Contact forces on a line: energy bounds for AAABC with masses 6 : 4 : 1

Particles on a continuous line, at zero total momentum, have H = Σpᵢ²/2mᵢ − Σgᵢⱼ δ(xᵢ − xⱼ), with ħ = 1, masses m_A = 6, m_B = 4 and m_C = 1, and couplings g_AA = 1, g_AB = 3, g_AC = 0 and g_BC = 1. Like particles are bosons. Bound the bottom E of the spectrum of AAABC, and test its stability.

Bounds given as decimals are rounded outwards (lower ones down, upper ones up), and decimal values of ε down. Percentages come from the printed numbers.

Pairs. If the kinetic energy is shared out as Σaᵢⱼpᵢⱼ², with pᵢⱼ conjugate to xᵢ − xⱼ, each attractive pair contributes at least −g²/4a. With μ the reduced mass, the naive a = 1/(8μ) drops the pairs' overall motion, and Hall and Post's a = (mᵢ + mⱼ)/(2μΣm) does not. Their optimized version also mixes spectators' momenta into each pᵢⱼ (particles are numbered alphabetically). Percentages are gaps to the best upper bound, relative to its size.
The attractive pairs AA, AB and BC get a = (1/24, 5/96, 5/32) and E ≥ 3 × (−6) + 3 × (−216/5) − 8/5 = −746/5 (167%), or a = (2/23, 25/276, 25/184) and E ≥ 3 × (−23/8) + 3 × (−621/25) − 46/25 ≥ −84.99 (52%). With p₁₂ = (p₁ − p₂)/2, p₁₄ = (p₁ − p₄)/2 − (5/59)(p₂ + p₃) − (1/118)p₅ and p₄₅ = (p₄ − p₅)/2 + (3907/7872)(p₁ + p₂ + p₃), the shares can be a = (0.048753, 0.13677, 0.52531), rounded down, and E ≥ −65.22 (17%).

Orderings. Cut space into the orderings of the particles, and split each contact's g into shares y and y′ for the two orderings that meet there. In one ordering, give the particles numbers u that step up by y from left to right. Completing the squares |∂ᵢΨ + 2mᵢuᵢΨ|², with Σmu shifted to 0, absorbs those shares and leaves the energy ε = −2[Σmu² − (Σmu)²/Σm], so E ≥ min ε. One choice is y = g/2. Another is Barta's, 2mᵢuᵢ = −∂ᵢ ln ψ for ψ = exp(−Σκᵢⱼ|xᵢ − xⱼ|) with κ = μg, and then ε is ψ's local energy. Mirror images are counted together.
Here κ = 3 (AA), 36/5 (AB), 0 (AC) and 4/5 (BC).
ordering | ε for y = g/2 | 2mu from ψ | its ε
AAABC | −941/23 | −66/5, −36/5, −6/5, 104/5, 4/5 | −1834/25
AAACB | −293/23 | −66/5, −36/5, −6/5, −4/5, 112/5 | −82
AABAC | −2229/23 | −66/5, −36/5, 32/5, 66/5, 4/5 | −194/5
AABCA | −1193/23 | −66/5, −36/5, 32/5, 4/5, 66/5 | −194/5
AACAB | −465/23 | −66/5, −36/5, −4/5, −6/5, 112/5 | −82
AACBA | −977/23 | −66/5, −36/5, −4/5, 8, 66/5 | −1042/25
ABAAC | −2138/23 | −66/5, −8, 36/5, 66/5, 4/5 | −1042/25
ABACA | −1746/23 | −66/5, −8, 36/5, 4/5, 66/5 | −1042/25
ACAAB | −563/23 | −66/5, −4/5, −36/5, −6/5, 112/5 | −82
BAAAC | −773/23 | −112/5, 6/5, 36/5, 66/5, 4/5 | −82
Halving is limited by AABAC, where u = (0, 1/2, 2, 7/2, 7/2) and E ≥ −2[413/4 − (71/2)²/23] = −2229/23 (74%). Barta's choice is limited by AAACB, and gives E ≥ −82 (47%).

Best shares. Maximizing min ε, with y + y′ ≥ g at each contact, is a convex problem, whose solution is rounded here. The last column compares its multipliers with the orderings' probabilities in the best one-term trial state, each rounded so that they add up to 1.
ordering | y | ε | probability
AAABC | 0.5, 0.5, 2.27, −1.78 | −56.68 | 0.228 / 0.199
AAACB | 0.5, 0.5, −0.51, 2.78 | −56.73 | 0.012 / 0.009
AABAC | 0.5, 1.5, 0.73, −0.93 | −56.88 | 0.232 / 0.265
AABCA | 0.5, 1.63, −0.38, 0.93 | −56.71 | 0.014 / 0.016
AACAB | 0.5, 0.04, 0.51, 2.22 | −56.68 | 0.011 / 0.008
AACBA | 0.5, 0.08, 1.38, 0.78 | −57.01 | 0.010 / 0.011
ABAAC | 0.73, 1.5, 0.5, −0.73 | −56.79 | 0.233 / 0.265
ABACA | 0.76, 1.37, −0.08, 0.73 | −56.41 | 0.015 / 0.016
ACAAB | 0.6, −0.04, 0.5, 2.24 | −56.99 | 0.015 / 0.012
BAAAC | 2.27, 0.5, 0.5, −0.6 | −56.54 | 0.230 / 0.199
So E ≥ −57.01, and with six decimals in y, E ≥ −56.73 (1.6%, 0.1 s).

Upper bounds. The state exp(−Σ c × gap between neighbours) is continuous if each rate c depends only on the two groups that the gap separates, and an ordering then has weight Π1/c, as does its mirror image.
Barta's ψ has c = 66/5 (A|AABC), 112/5 (B|AAAC), 4/5 (C|AAAB), 102/5 (AA|ABC), 106/5 (AB|AAC), 14 (AC|AAB) and 108/5 (BC|AAA), and the weighted mean of its ε gives E ≤ −54.44. Rates (15, 20, 0.93, 22, 22, 15, 20) give −55.40, and a sum of six such terms gives −55.81 (7.4 s).

Result. The same method bounds the fragments, whose energies are the break-up thresholds. For the whole cluster, −56.73 ≤ E ≤ −55.81. The thresholds obey E(AAAB) ≥ −56.26, E(AABC) ≥ −29.64, E(AAB) + E(AC) ≥ −29.18 and E(ABC) + E(AA) ≥ −12.76, and the rest are no lower than the last, so stability is not proved.